Density-matrix bounds for HSeSeH as Se2–Se1–H1 bends, (4e, 4o)

The model geometry is C2, with these bond lengths in Å: Se1–Se2 2.33; Se1–H1, Se2–H2 1.48. Angle: H1–Se1–Se2 97°. Dihedral: H1–Se1–Se2–H2 −90°. From there the angle Se2–Se1–H1 is set to θ = 75°, 90°, 105°, 120°, 135°, 150°, 165° and 180°, the two arms turning rigidly. At each point H is the Coulomb Hamiltonian of 4 electrons in the 4 natural orbitals of a singlet CASSCF/cc-pVDZ solution, with 33 inner orbitals kept full. This finite model is defined by its integrals in double precision, and its lower bounds say nothing about the continuum.

Orbitals at 90° (main atomic weights):
1: σ(Se1–H1); Se1 4p 56%, H1 1s 41%
2: σ(Se1–Se2); Se2 4p 49%, Se1 4p 47%
3: σ*(Se1–Se2); Se1 4p 47%, Se2 4p 44%
4: σ*(Se1–H1); H1 1s 49%, Se1 4p 38%

E(θ) is H's lowest singlet eigenvalue, in millihartree (mEh) from −4800.792 hartree. The correlation energy will mean its depth below the restricted Hartree–Fock solution of H that is reached from Φ, the closed-shell determinant of these orbitals with most weight in that state. How do the lower bounds hold up along this path, and do MP2 or coupled cluster fall below them?

Energy bounds are rounded outwards (lower ones down, upper ones up), and MP2, CCSD and CCSD(T) energies towards E. The bounds' gaps, and the percentages that follow, come from the printed numbers, and are rounded up where marked ≤.

⟨H⟩ is linear in the one- and two-electron density matrices (the moments), so its minimum under conditions that every state obeys is a lower bound, here certified in interval arithmetic. The minimizing moments are called the optimum. With annihilators a, occupations n = a†a and their total N, ⟨B†B⟩ ≥ 0 for any linear combination B of monomials aa (D), a†a† (Q) or a†a (G). For aaa (T1) or a†aa (T2), the three-electron terms cancel in ⟨B†B + BB†⟩ ≥ 0. The moments are spin-invariant, and obey the sum rules ⟨X(N − 4)⟩ = ⟨XS_z⟩ = 0 for X = 1 or a†a.

Full CI gives the trial state Ψ, which is numerically exact, so the gaps below are the lower bounds' own slack.
θ | natural occupations | weight of Φ | correlation energy | E ≤
75° | 1.97 1.96 0.05 0.03 | 0.96 | 34.3 | −20.610
90° | 1.97 1.96 0.04 0.03 | 0.97 | 32.2 | −32.704
105° | 1.97 1.96 0.04 0.03 | 0.97 | 31.6 | −31.833
120° | 1.97 1.96 0.05 0.03 | 0.96 | 32.4 | −20.088
135° | 1.97 1.95 0.06 0.02 | 0.96 | 34.6 | 0.872
150° | 1.96 1.93 0.08 0.02 | 0.95 | 38.0 | 29.616
165° | 1.96 1.91 0.11 0.03 | 0.93 | 42.6 | 64.516
180° | 1.95 1.85 0.17 0.03 | 0.90 | 45.5 | 102.376

Lower bounds, with each gap as a share of the correlation energy:
θ | DQ | DQG | DQG+T1 | DQG+T1+T2
75° | −53.8 (97%) | −21.423 (2.4%) | −20.646 (0.10%) | −20.611 (≤ 0.0030%)
90° | −55.8 (72%) | −33.594 (2.8%) | −32.727 (0.071%) | −32.708 (0.012%)
105° | −49.02 (54%) | −32.649 (2.6%) | −31.843 (0.032%) | −31.835 (≤ 0.0064%)
120° | −33.90 (43%) | −20.712 (1.9%) | −20.095 (0.022%) | −20.089 (≤ 0.0031%)
135° | −10.95 (34%) | 0.349 (1.5%) | 0.864 (0.023%) | 0.871 (≤ 0.0029%)
150° | 19.01 (28%) | 29.099 (1.4%) | 29.604 (0.032%) | 29.615 (≤ 0.0027%)
165° | 54.62 (23%) | 63.920 (1.4%) | 64.495 (0.049%) | 64.515 (≤ 0.0024%)
180° | 93.04 (21%) | 101.596 (1.7%) | 102.334 (0.092%) | 102.375 (≤ 0.0022%)
mean seconds | 0.02 | 0.03 | 0.04 | 0.1

Next is the DQG optimum, uncertified. An eigenvalue is the least value of a condition's mean square over B with coefficients of norm 1 (– if above −10⁻⁵).
θ | DQG gap | largest difference from Ψ's occupations | T1 eigenvalue | T2 eigenvalue | gap closed by T1
75° | 0.813 | 0.0022 | −0.0022 | −0.0038 | 96%
90° | 0.890 | 0.0012 | −0.0024 | −0.0042 | 97%
105° | 0.816 | 0.0014 | −0.0024 | −0.0042 | 99%
120° | 0.624 | 0.0014 | −0.0018 | −0.0031 | 99%
135° | 0.523 | 0.0013 | −0.0015 | −0.0023 | 98%
150° | 0.517 | 0.0019 | −0.0016 | −0.0023 | 98%
165° | 0.596 | 0.0027 | −0.0023 | −0.0032 | 96%
180° | 0.780 | 0.0051 | −0.0036 | −0.0050 | 95%

At 90°, where the DQG gap is largest in mEh, Ψ has the leading weights |2200⟩ 0.965, |2020⟩ 0.018, |0202⟩ 0.013 (digits are occupations of that point's natural orbitals, in order). The DQG optimum violates T1, for example on orbitals 2 [σ(Se1–Se2)], 3 [σ*(Se1–Se2)] and 4 [σ*(Se1–H1)]. Take B₁ = a₄↓a₄↑a₂↑ and B₂ = a₃↓a₃↑a₂↑ (braces are anticommutators).
rounded mean of | Ψ | DQG
{B₁†, B₁} = n₂↑n₄↑n₄↓ + (1−n₂↑)(1−n₄↑)(1−n₄↓) = 1 − n₂↑ − n₄↑ − n₄↓ + n₂↑n₄↑ + n₂↑n₄↓ + n₄↑n₄↓ | 0.0314 | 0.0309
{B₂†, B₂} = n₂↑n₃↑n₃↓ + (1−n₂↑)(1−n₃↑)(1−n₃↓) | 0.0006 | 0.0005
{B₁†, B₂} = [n₂↑ + (1−n₂↑)]a†₄↑a†₄↓a₃↓a₃↑ = a†₄↑a†₄↓a₃↓a₃↑ | 0.0022 | 0.0059
In the last column the cross term's size exceeds the Cauchy–Schwarz limit √(0.0309×0.0005) = 0.0039. For B = B₁ − 4B₂, ⟨B†B + BB†⟩ = 0.0309 + 16×0.0005 − 8×0.0059 = −0.0083, against 0.0234 in Ψ. Alone, this 2×2 block gives E ≥ −33.486, closing 12% of the gap.

That optimum also violates T2, for example on orbitals 1 [σ(Se1–H1)], 2 [σ(Se1–Se2)], 3 [σ*(Se1–Se2)] and 4 [σ*(Se1–H1)]. Take B₁ = a†₂↓a₃↓a₁↑ and B₂ = a†₂↓a₄↓a₂↑.
rounded mean of | Ψ | DQG
{B₁†, B₁} = n₁↑(1−n₂↓)n₃↓ + (1−n₁↑)n₂↓(1−n₃↓) = n₂↓ − n₁↑n₂↓ + n₁↑n₃↓ − n₂↓n₃↓ | 0.0316 | 0.0310
{B₂†, B₂} = n₂↑(1−n₂↓)n₄↓ + (1−n₂↑)n₂↓(1−n₄↓) | 0.0009 | 0.0005
{B₁†, B₂} = [(1−n₂↓) + n₂↓]a†₁↑a†₃↓a₄↓a₂↑ = a†₁↑a†₃↓a₄↓a₂↑ | 0.0033 | 0.0058
In the last column the cross term's size exceeds the Cauchy–Schwarz limit √(0.0310×0.0005) = 0.0039. For B = B₁ − 4B₂, ⟨B†B + BB†⟩ = 0.0310 + 16×0.0005 − 8×0.0058 = −0.0074, against 0.0196 in Ψ. Alone, this 2×2 block gives E ≥ −33.524, closing 7.9% of the gap.

At 180°, Ψ has the leading weights |2200⟩ 0.904, |2020⟩ 0.066, |0220⟩ 0.0085. The DQG optimum violates T2, for example on orbitals 1 [σ(Se1–Se2, Se1–H1)] and 3, 4 [σ*(Se1–Se2, Se1–H1)]. Take B₁ = a†₁↑a₄↑a₃↑ and B₂ = a†₃↓a₄↑a₁↓.
rounded mean of | Ψ | DQG
{B₁†, B₁} = (1−n₁↑)n₃↑n₄↑ + n₁↑(1−n₃↑)(1−n₄↑) = n₁↑ − n₁↑n₃↑ − n₁↑n₄↑ + n₃↑n₄↑ | 0.9053 | 0.9054
{B₂†, B₂} = n₁↓(1−n₃↓)n₄↑ + (1−n₁↓)n₃↓(1−n₄↑) | 0.0088 | 0.0073
{B₁†, B₂} = [n₄↑ + (1−n₄↑)]a†₃↑a†₃↓a₁↓a₁↑ = a†₃↑a†₃↓a₁↓a₁↑ | −0.0878 | −0.0890
In the last column the cross term's size exceeds the Cauchy–Schwarz limit √(0.9054×0.0073) = 0.0813. For B = B₁ + 9B₂, ⟨B†B + BB†⟩ = 0.9054 + 81×0.0073 − 18×0.0890 = −0.1053, against 0.0377 in Ψ. Alone, this 2×2 block, the better of two tried, gives E ≥ 101.729, closing 17% of the gap.

MP2, CCSD (iterated from the CISD amplitudes) and CCSD(T) are floating-point values for the same H, on the restricted Hartree–Fock solution that Φ relaxes to.
θ | HOMO–LUMO gap (hartree) | MP2 | CCSD | CCSD(T)
75° | 0.58 | −8.1 | −20.582 | −20.589
90° | 0.60 | −20.5 | −32.687 | −32.695
105° | 0.61 | −19.7 | −31.812 | −31.824
120° | 0.59 | −7.4 | −20.050 | −20.073
135° | 0.55 | 14.8 | 0.934 | 0.896
150° | 0.49 | 45.6 | 29.714 | 29.652
165° | 0.43 | 83.4 | 64.684 | 64.577
180° | 0.35 | 124.2 | 102.74 | 102.504
All the values shown lie above the upper bounds, and so above E.

One point's lower bound and another's upper bound enclose E(180°) − E(90°), which the trial energies put at 135.08.
conditions | at least | at most | width over that
DQG | 101.596 − (−32.704) = 134.3 | 102.376 − (−33.594) = 135.97 | 1.2%
DQG+T1 | 102.334 − (−32.704) = 135.038 | 102.376 − (−32.727) = 135.103 | 0.048%
DQG+T1+T2 | 102.375 − (−32.704) = 135.079 | 102.376 − (−32.708) = 135.084 | 0.0037%
DQG proves that 90° is the lowest of these points in this orbital space, whereas DQ cannot rule out 75°, 105° or 120°.